A two-dimensional donor in a disc with a harmonic potential: local-energy bounds

In effective atomic units, H = −½∇² − 1/r + 0.0002r² acts in the 2D continuum region r < 8, with ψ = 0 at r = 8. States go as e^(imφ). Bound E, the lowest level with m = −1, from both sides. Levels are counted within that sector.

Bounds, including intermediate ones, are rounded outwards (lower ones down, upper ones up). Gaps and shortfalls come from the printed numbers.

The term 0.0002r² is at least 0. Removing the wall at r = 8 lowers every level, to the Coulomb level n = 1 + 1/2 = 3/2, so E ≥ −1²/(2·1.5²) ≥ −0.2223. The tangent 1/r ≤ (1/2)/r² + 1/2 turns the empty cavity's Bessel order 1 into 0. That function's first positive zero exceeds 2.404, so E ≥ 2.404²/128 − 1/2 ≥ −0.4549.

Put r = 8x and write the radial function as r f(x). On 0 < x < 1,
  Hf = [−625x f″ − 1875f′ − (10000 − 1024x³)f]/(80000x).
The boundary condition is f(1) = 0. If f > 0 inside, E lies between the extremes of the local energy e = Hf/f (Barta). For e to stay finite, f needs f′(0) = −(16/3)f(0) (the cusp) and f″(1) = −3f′(1).

For f = a₀ + a₁x + a₂x² + a₃x³ that means 16a₀ + 3a₁ = 0, a₀ + a₁ + a₂ + a₃ = 0 and 3a₁ + 8a₂ + 15a₃ = 0, so f = 3 − 16x + 21x² − 8x³ = (1 − x)(3 − 13x + 8x²). It has a zero between 0 and 1/2, since f(1/2) = −3/4, and gives no bound.

Degree 7 allows:
  f = (1 − x)(57 − 247x + 533x² − 693x³ + 549x⁴ − 243x⁵ + 46x⁶) = 57 − 304x + 780x² − 1226x³ + 1242x⁴ − 792x⁵ + 289x⁶ − 46x⁷,
  f′ = −304 + 1560x − 3678x² + 4968x³ − 3960x⁴ + 1734x⁵ − 322x⁶,
  f″ = 1560 − 7356x + 14904x² − 15840x³ + 8670x⁴ − 1932x⁵,
  80000x·Hf = −860000x + 3693750x² − 6311632x³ + 4593704x⁴ + 48720x⁵ − 2334174x⁶ + 1731808x⁷ − 811008x⁸ + 295936x⁹ − 47104x¹⁰,
  e = (−430000 + 1416875x − 1738941x² + 557911x³ + 582271x⁴ − 584816x⁵ + 281088x⁶ − 124416x⁷ + 23552x⁸)/(2280000 − 9880000x + 21320000x² − 27720000x³ + 21960000x⁴ − 9720000x⁵ + 1840000x⁶).
Expand both polynomials in x^j(1 − x)^(8 − j):
j | numerator | denominator | ratio
0 | −430000 | 2280000 | −0.1886
1 | −2023125 | 8360000 | −0.2420
2 | −3860816 | 16000000 | −0.2413
3 | −4201360 | 20400000 | −0.2059
4 | −3221664 | 16960000 | −0.1900
5 | −1944817 | 9200000 | −0.2114
6 | −770364 | 3400000 | −0.2266
7 | −153570 | 760000 | −0.2021
8 | −16476 | 80000 | −0.2060
The denominators are positive, so f has no other zero and e is a weighted mean of the ratios. Rows 1 and 0, rounded outwards, prove −0.2421 ≤ E ≤ −0.1885. Subdivision sharpens that to −0.2227 ≤ E ≤ −0.1885, with e least near x = 0.31.

Degree 9 does better:
  f = (1 − x)(117 − 507x + 1146x² − 1740x³ + 1919x⁴ − 1535x⁵ + 843x⁶ − 282x⁷ + 43x⁸) = 117 − 624x + 1653x² − 2886x³ + 3659x⁴ − 3454x⁵ + 2378x⁶ − 1125x⁷ + 325x⁸ − 43x⁹,
  f′ = −624 + 3306x − 8658x² + 14636x³ − 17270x⁴ + 14268x⁵ − 7875x⁶ + 2600x⁷ − 387x⁸,
  f″ = 3306 − 17316x + 43908x² − 69080x³ + 71340x⁴ − 47250x⁵ + 18200x⁶ − 3096x⁷,
  80000x·Hf = −2025000x + 10526250x² − 25905192x³ + 38327274x⁴ − 35107328x⁵ + 17561611x⁶ − 1253184x⁷ − 4126271x⁸ + 2865072x⁹ − 1152000x¹⁰ + 332800x¹¹ − 44032x¹²,
  e = (−2025000 + 8501250x − 17403942x² + 20923332x³ − 14183996x⁴ + 3377615x⁵ + 2124431x⁶ − 2001840x⁷ + 863232x⁸ − 288768x⁹ + 44032x¹⁰)/(9360000 − 40560000x + 91680000x² − 139200000x³ + 153520000x⁴ − 122800000x⁵ + 67440000x⁶ − 22560000x⁷ + 3440000x⁸).
Expand both polynomials in x^j(1 − x)^(10 − j):
j | numerator | denominator | ratio
0 | −2025000 | 9360000 | −0.21635
1 | −11748750 | 53040000 | −0.22151
2 | −32017692 | 147840000 | −0.21657
3 | −55263204 | 257280000 | −0.21480
4 | −66176048 | 304720000 | −0.21717
5 | −56099641 | 257360000 | −0.21798
6 | −33799254 | 156880000 | −0.21545
7 | −14607018 | 67840000 | −0.21532
8 | −4379896 | 20080000 | −0.21812
9 | −792963 | 3680000 | −0.21548
10 | −69654 | 320000 | −0.21767
Rows 1 and 3, rounded outwards, prove −0.22151 ≤ E ≤ −0.21479. Subdivision sharpens that to −0.21824 ≤ E ≤ −0.21634, with e least near x = 0.15.

The next level in the sector is Δ ≈ 0.259 higher. Polynomials fitted to flatten e about a numerical solution's energy, checked exactly, give:
degree | lower | upper | gap/Δ | seconds
5 | −0.33 | −0.06 | 1.0 | 0.007
7 | −0.224 | −0.209 | 0.058 | 0.01
9 | −0.21756 | −0.21708 | 0.0019 | 0.01
11 | −0.2173269 | −0.2173175 | 3.6e-5 | 0.02
14 | −0.217322233 | −0.217322218 | 5.8e-8 | 0.03

At E ≈ −0.2173 the eigenfunction's series begins 1 − 5.33x + 14.1x² − 25.0x³ + 33.1x⁴ − 35.2x⁵, and f/117 begins 1 − 5.33x + 14.1x² − 24.7x³ + 31.3x⁴ − 29.5x⁵. The printed f of degree 9 has ⟨r⟩ ≈ 2.811, against 2.806 for the eigenfunction (both uncertified). Its bounds are 0.0073 Δ apart, while its mean energy is only 4.3e-6 Δ above E (from unrounded values). The comparison bounds fall short of the best upper bound by 0.019 Δ (free atom) and 0.92 Δ (inverse-square tangent).

The sector's lowest level of H + gr² is concave in g, with slope ⟨r²⟩. Local-energy bounds put it above −0.2163722 at g = 0.0001, above −0.2182780 at g = −0.0001 and below −0.2173222 at g = 0. The two chords give 9.500 ≤ ⟨r²⟩ ≤ 9.558.